The best shape of cluster for the pair-hopping model on a two-dimensional net with 10-rings and three sites per cell at n = 1

Spin-½ electrons move on an infinite two-dimensional lattice with sites A, B and C in each cell. Each cell's bonds, with the far end's cell offset in brackets, are of three types:
  α: A–C
  β: B–C, C–B(0,1)
  γ: A–A(1,1)
Coordination numbers are 3 for A and C, and 2 for B.

  H = Σ_bonds [−t T_ij − W P_ij] + Σ_sites (U/2) q_i²,

with T_ij = Σ_σ (c†_iσ c_jσ + h.c.), q_i = n_i − 1 and P_ij = c†_i↑ c†_i↓ c_j↓ c_j↑ + h.c. Here t = 1, W = −1 and U = 2. There is n = 1 electron per site, and e is the ground-state energy per site.

Which of these clusters of five sites gives the highest lower bound on e? Sites are named by position, so B10 is site B of cell (1,0).
  (a) A00 B00 C00 A11 A22
  (b) A00 C00 B01 C01 A11
  (c) A00 A11 B11 C11 A22
  (d) A00 B00 C00 B01 A11
  (e) A00 B00 C00 A11 C11

Bounds are rounded outwards (lower ones down, upper ones up). Gaps come from the printed numbers.

Averaging a ground state over the lattice's symmetries keeps its energy and gives equivalent terms equal means. So if a cluster operator h has the same total coefficient, for each type of term, as one cell of H, then 3e = ⟨h⟩, which is at least the lowest level λ of h over all sectors of particle number and Sᶻ. Particle–hole symmetry makes a chemical potential unnecessary. A cluster's means refer to the lowest state of h, or to a mixture if there are several. A cell has one α bond, two β bonds and one γ bond, so with the sites numbered as listed, equal weights are:
cluster | bonds | shape | weight of a bond (α, β, γ) | of a site (A, B, C)
(a) | α 13, β 23, γ 14 45 | path | 1, 2, 1/2 | 1/3, 1, 1
(b) | α 12, β 23 34, γ 15 | path | 1, 1, 1 | 1/2, 1, 1/2
(c) | α 24, β 34, γ 12 25 | tree | 1, 2, 1/2 | 1/3, 1, 1
(d) | α 13, β 23 34, γ 15 | tree | 1, 1, 1 | 1/2, 1/2, 1
(e) | α 13 45, β 23, γ 14 | path | 1/2, 2, 1 | 1/2, 1, 1/2

Upper bounds come from trial states. Uncorrelated sites, filled at random so as to minimize just the on-site terms, have energy 0. A Hartree–Fock state in a doubled cell (local spins up to 0.30, hardly any net spin) gives e ≤ −0.7694. Separate strips holding 11/12 of the bonds, in matrix-product states of bond dimension 120, give e ≤ −0.7701. A gap is the distance from a lower bound to −0.7701, relative to the energy 0.7701 gained over the uncorrelated sites.

N lists the particle numbers in one optimal mixture, with uncertified probabilities.
cluster | equal weights | optimized weights | gap | N | seconds
(a) | −1.2580 | −1.2489 | 62% | 4 (0.064), 5 (0.872), 6 (0.064) | 0.1
(b) | −1.1816 | −1.1627 | 51% | 4 (0.04), 5 (0.92), 6 (0.04) | 0.1
(c) | −1.2462 | −1.2307 | 60% | 4 (0.032), 5 (0.935), 6 (0.033) | <0.1
(d) | −1.1248 | −1.1230 | 46% | 5 | <0.1
(e) | −1.3786 | −1.3322 | 73% | 4 (0.14), 5 (0.72), 6 (0.14) | 0.1

Cluster (d) is best either way. Reweighting helps (e) most, by 0.0464.

The weights of (e) round to
  h = −0.76 T_13 − 0.24 T_45 − 2 T_23 − T_14 + 0.72 P_13 + 0.28 P_45 + 2 P_23 + P_14 + 0.62 q_1² + 0.38 q_4² + q_2² + 0.99 q_3² + 0.01 q_5².
With 0, 1, 2, … electrons the lowest levels are about 3.00, −0.13, −2.15, −3.29, −3.997, −3.996, −3.997, −3.29, −2.15, −0.13, 3.00. The proved minimum gives e ≥ −3.9973/3 ≥ −1.3325. A separate certificate, not shown, has less rounded coefficients, and its own minimum over all particle numbers gives −1.3322.

The weights of (b) round to
  h = −T_12 − 1.13 T_23 − 0.87 T_34 − T_15 + P_12 + 0.87 P_23 + 1.13 P_34 + P_15 + 0.81 q_1² + 0.19 q_5² + q_3² + 0.97 q_2² + 0.03 q_4².
The levels are about 3.00, 0.37, −1.67, −2.78, −3.488, −3.488, −3.488, −2.78, −1.67, 0.37, 3.00. The proved minimum gives e ≥ −3.4881/3 = −1.1627.

For (d), h is the sum over rows of the coefficient times the average of the operators.
operators | equal share | mean at equal shares (uncertified) | optimized coefficient, rounded
q_i² on A, total 1:
  q_1² | 1/2 | 0.33 | 0.87
  q_5² | 1/2 | 0.30 | 0.13
The terms that leave no choice add −T_13 − 2(T_23 + T_34)/2 − T_15 + (q_2² + q_4²)/2 + q_3² + P_13 + 2(P_23 + P_34)/2 + P_15.
The levels are about 3.00, 0.35, −1.64, −2.59, −3.19, −3.369, −3.19, −2.59, −1.64, 0.35, 3.00. The proved minimum gives e ≥ −3.3688/3 ≥ −1.1230. Equal weights let ⟨q_1²⟩ exceed ⟨q_5²⟩ by 0.03, and the optimum brings both to about 0.32.

The gap 0.3529 of (d) splits among the terms of H by the difference of their uncertified means:
term | coefficient per site | mean in the bound | in the best trial state | part of the gap
T_ij on α bonds | −1/3 | 0.7900 | 1.0466 | −0.0855
T_ij on β bonds | −2/3 | 1.1825 | 0.9047 | 0.1852
T_ij on γ bonds | −1/3 | 1.6664 | 0.6707 | 0.3319
q_i² on A | 1/3 | 0.3242 | 0.3225 | −0.0006
q_i² on B | 1/3 | 0.2419 | 0.2804 | 0.0128
q_i² on C | 1/3 | 0.3423 | 0.3451 | 0.0009
P_ij on α bonds | 1/3 | 0.0452 | 0.0864 | 0.0137
P_ij on β bonds | 2/3 | 0.1291 | 0.0658 | −0.0422
P_ij on γ bonds | 1/3 | 0.2409 | 0.0501 | −0.0636
These approximate parts add up to 0.3526.

Two shapes can share H, each adding its own λ. Pairing (d) with (c) gives −1.0154, with (a) −1.0621, with (e) −1.1182 and with (b) −1.1221.

Result: −1.0154 ≤ e ≤ −0.7701, a gap of 32%. The lower bound comes from pairing (d) with (c), by a separate certificate that is not shown.

With U and W set to zero, the optimized bounds become (a) −1.9421, (b) −1.8101, (c) −1.9240, (d) −1.7421 and (e) −2.0833, so the lead is unchanged.